Bounds on ground-state correlations in the Kondo lattice model on the square lattice at n = 7/8

Spin-½ electrons move on an infinite two-dimensional lattice. Each site i also has a localized spin ½, labelled i′. The bond vectors, in the lattice basis, are (1,0), (0,1). Each site has four bonds.

  H = −Σ_bonds t T_ij + Σ_sites J_K S_i·S_i′,

with T_ij = Σ_σ (c†_iσ c_jσ + h.c.), n_i = n_i↑ + n_i↓ and S_i the spin at i. Here t = 1 and J_K = 2. There are n = 7/8 electrons per site, and e is the ground-state energy per site. What can be proved about ⟨S(00)·S(00′)⟩ and ⟨d(00)⟩, with d_i = n_i↑ n_i↓, and about other local means, in any ground state averaged over the translations and point symmetries of H? Sites are named by position, so 10 is the site at (1,0).

Bounds and proved ranges are rounded outwards (lower ends down, upper ends up), and a tiny safety margin can shift even round values. Percentages and ratios come from the printed numbers.

Averaging also over spin rotations changes none of the means bounded here. The state's expectation values (moments) have the given density, and obey four more kinds of constraint. Minimizing and maximizing a mean over all symmetric moments that do so is a semidefinite program, whose dual certifies the range.

Positivity: ⟨O†O⟩ ≥ 0 for every O on one bond, and for all linear combinations of the following. Operators are taken from windows: those of radius 0 to 3, counted in bonds, around the site 00 hold 1, 5, 13 and 25 sites. The largest supplies c_i; {b_i, S_i′ c_i}. That of radius 1 supplies S_i; {n_i, n_i², S_i S_i′}; c_i c_i; c†_i c_j; c_i c_j; ñ_i c_j; S_i c_j; c†_i c_j c_j; S_i S_j; S_i c_l. Here a pair i, j is a bond; l is two bonds from i; ñ_i = n_i − 1; b_iσ = (2n_i,−σ − 1)c_iσ. Adjoints and all spin components are included, and an index may be primed. These involve 801 moments and give e ≥ −2.149.

Energy: a ground state lies below every trial state. Uncorrelated sites, filled at random so as to minimize just the on-site terms, have energy −1.3125. A Fermi sea among frozen local spins (hardly any net spin) gives e ≤ −1.695. Separate strips holding 3/4 of the bonds, in matrix-product states of bond dimension 120, give e ≤ −1.891. So the moments' energy is held below −1.891.

Stationarity: ⟨[H, O]⟩ = 0 for every number-conserving O. A search among O of low degree gave 14 independent equations with no new moments, raising the bound to −2.147.

Stability: the state is a ground state of H − μN for some chemical potential μ, so ⟨O†[H − μN, O]⟩ ≥ 0. This is imposed for linear combinations of one-site operators from the window of radius 1. Since μ is unknown, they have to conserve N. For Hermitian O it is the sum rule ⟨[O, [H, O]]⟩ ≥ 0, and with X_ij = Σ_σ (c†_iσ c_jσ + h.c.) n_i,−σ:
  O = n(00) gives 4⟨T(00,01)⟩ ≥ 0;
  O = d(00) gives 4⟨X(00,01)⟩ ≥ 0;
  O = Sᶻ(00) gives −(4/3)⟨S(00)·S(00′)⟩ + ⟨T(00,01)⟩ ≥ 0.

The table has the proved ranges as constraints are added, and then as some are weakened again.
constraints | ⟨S(00)·S(00′)⟩ | ⟨d(00)⟩ | seconds
single bonds and energy | −0.651 to 0.194 | 0.000 to 0.403 | <0.1
positivity and energy | −0.625 to −0.116 | 0.006 to 0.239 | 9
+ stationarity | −0.580 to −0.121 | 0.024 to 0.219 | 9
+ stability | −0.580 to −0.127 | 0.024 to 0.219 | 9
all four, with the mean-field ceiling −1.695 | −0.592 to −0.078 | 0.009 to 0.258 | 9
no energy ceiling | −0.594 to 0.001 | 0.005 to 0.438 | 8
no energy ceiling and no stability | −0.601 to 0.219 | 0.000 to 0.438 | 7
For ⟨S(00)·S(00′)⟩, stationarity narrows the range by 10%, and stability then narrows it by 1.3%. With no ceiling it is 1.3 times as wide, and there stability cuts 27% of the range. For ⟨d(00)⟩, stationarity narrows the range by 16%. With no ceiling it is 2.2 times as wide.

With all constraints, and P_ij = c†_i↑ c†_i↓ c_j↓ c_j↑ + h.c., the proved ranges are these, beside uncertified values.
mean | bonds apart | proved range | best trial state | mean field
⟨d(00)⟩ | 0 | 0.024 to 0.219 | 0.079 | 0.166
⟨T(00,01)⟩ | 1 | 0.365 to 0.819 | 0.462 | 0.769
⟨T(01,10)⟩ | 2 | −0.265 to 0.358 | 0.020 | 0.153
⟨T(00,20)⟩ | 2 | −0.416 to 0.445 | 0.008 | −0.057
⟨S(00)·S(00′)⟩ | 0 | −0.580 to −0.127 | −0.483 | −0.079
⟨S(00′)·S(01′)⟩ | 1 | −0.385 to 0.242 | −0.035 | −0.250
⟨S(00)·S(01)⟩ | 1 | −0.182 to 0.079 | −0.034 | −0.080
⟨S(01)·S(10)⟩ | 2 | −0.192 to 0.145 | 0.004 | 0.023
⟨S(01′)·S(10′)⟩ | 2 | −0.641 to 0.250 | −0.003 | 0.250
⟨S(00)·S(20)⟩ | 2 | −0.287 to 0.166 | 0.001 | 0.025
⟨S(00′)·S(20′)⟩ | 2 | −0.711 to 0.250 | −0.003 | 0.250
⟨n(00) n(01)⟩ | 1 | 0.428 to 0.963 | 0.719 | 0.692
⟨n(00) n(20)⟩ | 2 | 0.313 to 1.211 | 0.761 | 0.765
⟨n(01) n(10)⟩ | 2 | 0.329 to 1.191 | 0.756 | 0.762
⟨P(00,01)⟩ | 1 | −0.134 to 0.239 | 0.036 | 0.074

The sign of the spin correlation is antiferromagnetic for ⟨S(00)·S(00′)⟩, and left open for ⟨S(00′)·S(01′)⟩, ⟨S(00)·S(01)⟩, ⟨S(01)·S(10)⟩, ⟨S(01′)·S(10′)⟩, ⟨S(00)·S(20)⟩ and ⟨S(00′)·S(20′)⟩. The ranges exclude the mean-field value of ⟨S(00)·S(00′)⟩. The energy itself is known to 44% of the 0.579 gained over the uncorrelated sites: −2.147 ≤ e ≤ −1.891.